Bounding an observable with 2-RDM conditions: 8 electrons in 6 orbitals of the anion [NH-]SCl with its S–N–H angle at 95°

The anion ClHNS⁻ (SMILES [NH-]SCl), with its S–N–H angle set to 95°. Bond lengths in Å: N–S 1.57; S–Cl 2.31. We keep 8 electrons in 6 localized RHF/6-31G* orbitals, and freeze the other 34. Filled in the mean field: 1 = σ(N–S), 2 = s(S), 3 = π(N–S), 4 = p(S). Empty: 5 = σ*(N–S–Cl), 6 = σ*(N–S).

H = Σ h_pq E_pq + ½ Σ (pq|rs)(E_pq E_rs − δ_qr E_ps), where E_pq = a_p†a_q + b_p†b_q, and a and b annihilate up and down electrons. Our bounds are for this finite model, defined by these rounded integrals, with h_pq = h_qp, (pq|rs) = (qp|rs) = (rs|pq) and all others zero. Repulsion integrals under 12 were replaced by their mean field. All energies are in millihartree.
h11 = −3916, h22 = −3295, h33 = −2968, h44 = −2933, h55 = −2600, h66 = −2783, h12 = −268, h14 = −1, h15 = 40, h16 = 3, h23 = −6, h25 = 74, h26 = 195, h34 = 1, h35 = −30, h36 = 49, h56 = −9
(11|11) = 730, (11|22) = 370, (11|33) = 522, (11|44) = 397, (11|55) = 421, (11|66) = 586, (22|22) = 568, (22|33) = 308, (22|44) = 472, (22|55) = 395, (22|66) = 385, (33|33) = 499, (33|44) = 321, (33|55) = 388, (33|66) = 465, (44|44) = 475, (44|55) = 366, (44|66) = 384, (55|55) = 399, (55|66) = 405, (66|66) = 536
(12|12) = 15, (13|13) = 57, (14|14) = 20, (15|15) = 18, (16|16) = 133, (23|23) = 17, (24|24) = 98, (25|25) = 61, (26|26) = 43, (35|35) = 100, (36|36) = 30, (45|45) = 17, (46|46) = 22, (56|56) = 25
(11|12) = 32, (11|16) = 78, (11|25) = −22, (11|26) = −72, (11|35) = −57, (11|56) = 28, (22|15) = −20, (22|16) = −75, (22|26) = 35, (22|35) = 77, (22|36) = −13, (22|56) = 20, (33|12) = 16, (33|15) = 18, (33|16) = 77, (33|25) = −15, (33|26) = −48, (33|35) = −90, (33|36) = 12, (44|12) = 16, (44|15) = −13, (44|16) = −63, (44|26) = −13, (44|35) = 55, (44|36) = −18, (55|26) = −20, (66|12) = 14, (66|16) = 65, (66|26) = −43, (66|35) = −47, (66|56) = 12
(12|16) = −15, (12|26) = −21, (13|25) = 21, (13|35) = 12, (13|56) = −29, (14|24) = 19, (14|46) = −19, (15|16) = 23, (15|35) = −21, (15|36) = −13, (16|35) = −88, (16|36) = 25, (23|25) = 31, (24|46) = −22, (25|56) = −16, (26|35) = 12, (35|36) = −19

We want two-sided bounds on A = n5 + n6, the number of electrons excited into σ*(N–S–Cl) and σ*(N–S), in the lowest singlet. Which conditions matter for it? The variational 2-RDM (two-electron reduced density matrix) lower bound, or bootstrap, is a semidefinite program. Its unknowns are the one- and two-body moments (expectation values), and it minimizes ⟨H⟩ under conditions that the true state meets. The moments that it finds, the minimizer, need not be those of any state. They can be taken real, and averaged over spin rotations. We start with the sum rules ⟨N⟩ = 8, ⟨E_pq N⟩ = 8⟨E_pq⟩ and ⟨S²⟩ = 0, and with ⟨O†O⟩ ≥ 0 for every O that removes two electrons (the P condition), adds two (Q) or moves one (G). To bound A, we minimize ⟨A⟩ or ⟨−A⟩ instead, with the ceiling ⟨H⟩ ≤ −14854.93, which is just above the energy of the trial state. At each step we try further conditions, going on to larger ones, up to a limit, if none gains much. We shortlist them by their results, and from that list keep the cheapest that narrows the range at least nine tenths as much as the best. Tables also give the gain in the energy bound.

For orbital 1, say, α1 = a1†a1, β1 = b1†b1, α1′ = 1 − α1, n1 = E11, m1 = 2 − n1, S1 is its spin, and z1 and s1 project on zero and single occupation. A configuration lists the number of electrons in each orbital. We compare with a trial state, here the lowest singlet eigenvector, at −14854.934. Its main configurations, with their weights rounded down, are 222200 95.2%, 220220 1.7%, 121211 1.0%, 221210 0.45%, 022202 0.37%, 220211 0.21%. Numbers are computed in floating point unless they are called proved. Proved bounds are rounded outwards. Unproved energies and gains can be off by 1 in their last digit, as we round them so that they add up. Working uses the printed numbers, an expectation value given without working uses the unrounded moments, and a 0 may be a small number rounded.

The trial state has ⟨A⟩ = 0.0910. Adding λA to H, made Hermitian, would change its energy by λ⟨A⟩ − ½χλ² to second order, with χ = 0.428 per hartree. So actual states with a small extra energy g can shift ⟨A⟩ by about √(2χg). P, Q and G bound the energy by −14857.402, which is g = 2.472 below the ceiling, and that suggests a range of ±0.0460. Diagonalizing H + λA for all λ shows that actual singlet states within that g shift it by −0.0394 and +0.0529 at most.

Step 1. The range is 0.0582 to 0.1567, a width of 0.0985. We always look at the end that is further from the trial state's value. Here that is the upper end, the minimizer of ⟨−A⟩. We show a few of the moments, rounded, in units of 10⁻⁵. We mostly pick ones that differ a lot from the trial state's, or that A or a test below depends on.
moment | meaning | trial state | minimizer
m3 | holes in π(N–S) | 6093 | 11163
n5 | electrons in σ*(N–S–Cl) | 6186 | 11235
n6 | electrons in σ*(N–S) | 2912 | 4434
z4 | p(S) empty | 91 | 221
S3·S4 | spin correlation of π(N–S) and p(S) | 0 | −66
E53 | an electron from π(N–S) to σ*(N–S–Cl) | 8009 | 11165
E53² | a pair from π(N–S) to σ*(N–S–Cl) | −26186 | −35991
Against the trial state, the minimizer changes the terms of H that move no electrons by +29.93. Among the others, it saves most on moving a pair from π(N–S) to σ*(N–S–Cl) (−9.81), then two electrons from σ(N–S) and π(N–S) to σ*(N–S–Cl) and σ*(N–S) (−3.71), then an electron from π(N–S) to σ*(N–S–Cl) (−3.47).
With K = n5 + n6 electrons excited, ⟨K(K − 1)⟩/⟨K⟩ would be 1 for double excitations alone. It is 0.99 in the trial state and 1.16 in the minimizer, whose excitations come in larger bunches.

In the first two steps we search separately for broken equations ⟨[H, E_pq]⟩ = 0, and may reserve a numbered test for one of them, even if other kinds of test promise more. To find the other numbered tests, we scan thousands of simple inequalities at the minimizer, and pick a few that it breaks, favouring short ones with a large estimated gain.

(1) An eigenstate's energy doesn't change to first order when σ*(N–S–Cl) is rotated into π(N–S), so ⟨[H, E35]⟩ = 0. We write out the commutator's largest terms, with the moments as plain numbers, and add the others last.
⟨[H, E35]⟩ = ⟨−497 E53 − 90 E53² + 77 E61E53 + 310 E61 − 91 m3 + 45 m3n5 + 180 z3 + …⟩ = −497(0.11165) − 90(−0.35991) + 77(0.21295) + 310(0.05195) − 91(0.11163) + 45(0.18451) + 180(0.04299) + (−24.062) ≈ −8.776, which is impossible.

(2) X = β3′ + β4′ − α4′ takes integer values, so X(X − 1) ≥ 0.
⟨½X(X − 1)⟩ = ⟨α4′ − β3′α4′ + β3′β4′ − α4′β4′⟩ = 232 − 86 + 42 − 221 = −33, which is impossible. The trial state gives 0.

(3) The spin of p(S) can't pair fully with π(N–S) and σ*(N–S–Cl) at once. They have spin j ≤ 1, and its product with a spin ½ is at least −(j + 1)/2. So S4·(S3 + S5) ≥ −s4.
⟨s4 + S3·S4 + S4·S5⟩ = 21 + (−66) + (−5) = −50, which is impossible. The trial state gives 0.

Erdahl's T1 condition is ⟨O†O + OO†⟩ ≥ 0 for any sum O of products of three annihilators. The three-body terms cancel. T2 is like T1, but for products of a creator followed by two annihilators. Braces limit O to some orbitals. Three sets in braces give the orbitals for each of O's three factors. We can ask that a few orbitals have a positive reduced density matrix, with only the electron numbers and spins that the other orbitals can complete. Its higher moments are new unknowns, shared with any other condition on those orbitals. The Brillouin conditions are ⟨[H, E_pq]⟩ = 0, which holds in any eigenstate. The stability condition is ⟨[O†, [H, O]]⟩ ≥ 0 for every combination O of the E_pq, which keeps N and S and so can't lower the energy.
A condition's cost is its number of Lagrange multipliers: one for an equation or inequality, and r(r + 1)/2 for each spin block with r rows, which makes 2034 for P, Q and G.
To search for good orbitals for a type of condition, we estimate the gains of many choices for the end that we look at, solve with up to three of the most promising, and list the best for that end. Other candidates may just take the orbitals of a numbered test. In all we solve with 12 conditions, and list 9.
condition | cost | energy gain | least ⟨A⟩ | greatest ⟨A⟩ | width
(2) alone | 1 | 0.009 | 0.0582 | 0.1565 | 0.0983
(1) alone | 1 | 0.000 | 0.0586 | 0.1559 | 0.0973
Brillouin conditions | 15 | 0.000 | 0.0590 | 0.1553 | 0.0963
(2) for every choice of orbitals | 30 | 0.009 | 0.0582 | 0.1565 | 0.0983
(3) for every choice of orbitals | 60 | 0.009 | 0.0582 | 0.1564 | 0.0982
T1 on {1,3}{3,5,6}{2,3,5,6} | 396 | 0.304 | 0.0596 | 0.1516 | 0.0920
T2 on {1,2,6} | 423 | 0.089 | 0.0588 | 0.1556 | 0.0968
density matrix of {1,3,5,6} | 507 | 1.570 | 0.0688 | 0.1258 | 0.0570
stability condition | 666 | 0.000 | 0.0582 | 0.1567 | 0.0985
The Brillouin conditions close 0% of the energy gap, and 2% of the range. We keep the density matrix of {1,3,5,6}.

Step 2. We look at the upper end, the minimizer of ⟨−A⟩.
moment | meaning | trial state | minimizer
m3 | holes in π(N–S) | 6093 | 8732
n5 | electrons in σ*(N–S–Cl) | 6186 | 8832
n6 | electrons in σ*(N–S) | 2912 | 3753
z4 | p(S) empty | 91 | 159
E53² | a pair from π(N–S) to σ*(N–S–Cl) | −26186 | −31592

(4) W = S4·S5 − S2·S4 vanishes unless p(S) has an unpaired electron. If only orbital 5 has one too, W ≥ −¾, and if only 2 has, W ≥ −¼. If both have, W is 0 in the quartet and ±½√3 in the doublets. So, rounding down, W ≥ −⅞ s4.
⟨⅞ s4 + S4·S5 − S2·S4⟩ = ⅞(37) + (−41) − 12 ≈ −20.6, which is impossible. The trial state gives 0.

T2′ extends T2 by letting each of its two squares add its own single annihilators, on any of the same orbitals, to O. Doublet or quartet limits O to that spin. A triangle inequality says that the probabilities of an occupation pattern on three spin orbitals and of its opposite have a nonnegative sum.
We solve with 23 conditions, and list 10. From a long list like this one we also drop some at random, but never the best of all for that end.
condition | cost | energy gain | least ⟨A⟩ | greatest ⟨A⟩ | width
Brillouin conditions | 15 | 0.024 | 0.0697 | 0.1246 | 0.0549
(4) for every choice of orbitals | 120 | 0.010 | 0.0690 | 0.1257 | 0.0567
density matrices of {1,2,3} and {1,2,6} | 182 | 0.182 | 0.0709 | 0.1219 | 0.0510
T2 on {1,2,6} | 423 | 0.110 | 0.0701 | 0.1238 | 0.0537
all triangle inequalities | 440 | 0.006 | 0.0689 | 0.1258 | 0.0569
density matrix of {1,2,5,6} | 507 | 0.666 | 0.0784 | 0.1072 | 0.0288
doublet T2 on {1,2}†{1,2,3}{1,5,6} | 595 | 0.064 | 0.0696 | 0.1247 | 0.0551
T1 on {1,2,3,5,6} | 875 | 0.080 | 0.0697 | 0.1244 | 0.0547
T2 on {1,2,5,6}†{1,2}{2,3,5} | 1200 | 0.194 | 0.0710 | 0.1215 | 0.0505
T2′ on {1,2,3,5}†{2,5}{1,2,5,6} | 1921 | 0.194 | 0.0710 | 0.1215 | 0.0505
We keep the density matrix of {1,2,5,6}.

For comparison, we add whole conditions to P, Q and G in place of ours.
condition | cost | energy gap | width | width with the Brillouin conditions too
all of T1 | 2695 | 1.559 | 0.0774 | 0.0757
all of T2′ | 30201 | 0.053 | 0.0139 | 0.0136

For the conditions that we kept, the Lagrange multipliers write A and −A as constants plus terms with nonnegative expectation values (sum-of-squares certificates, too long to print). Rounding them and the trial state, checking in exact arithmetic and rounding the result outwards proves 0.0784 ≤ ⟨A⟩ ≤ 0.1073.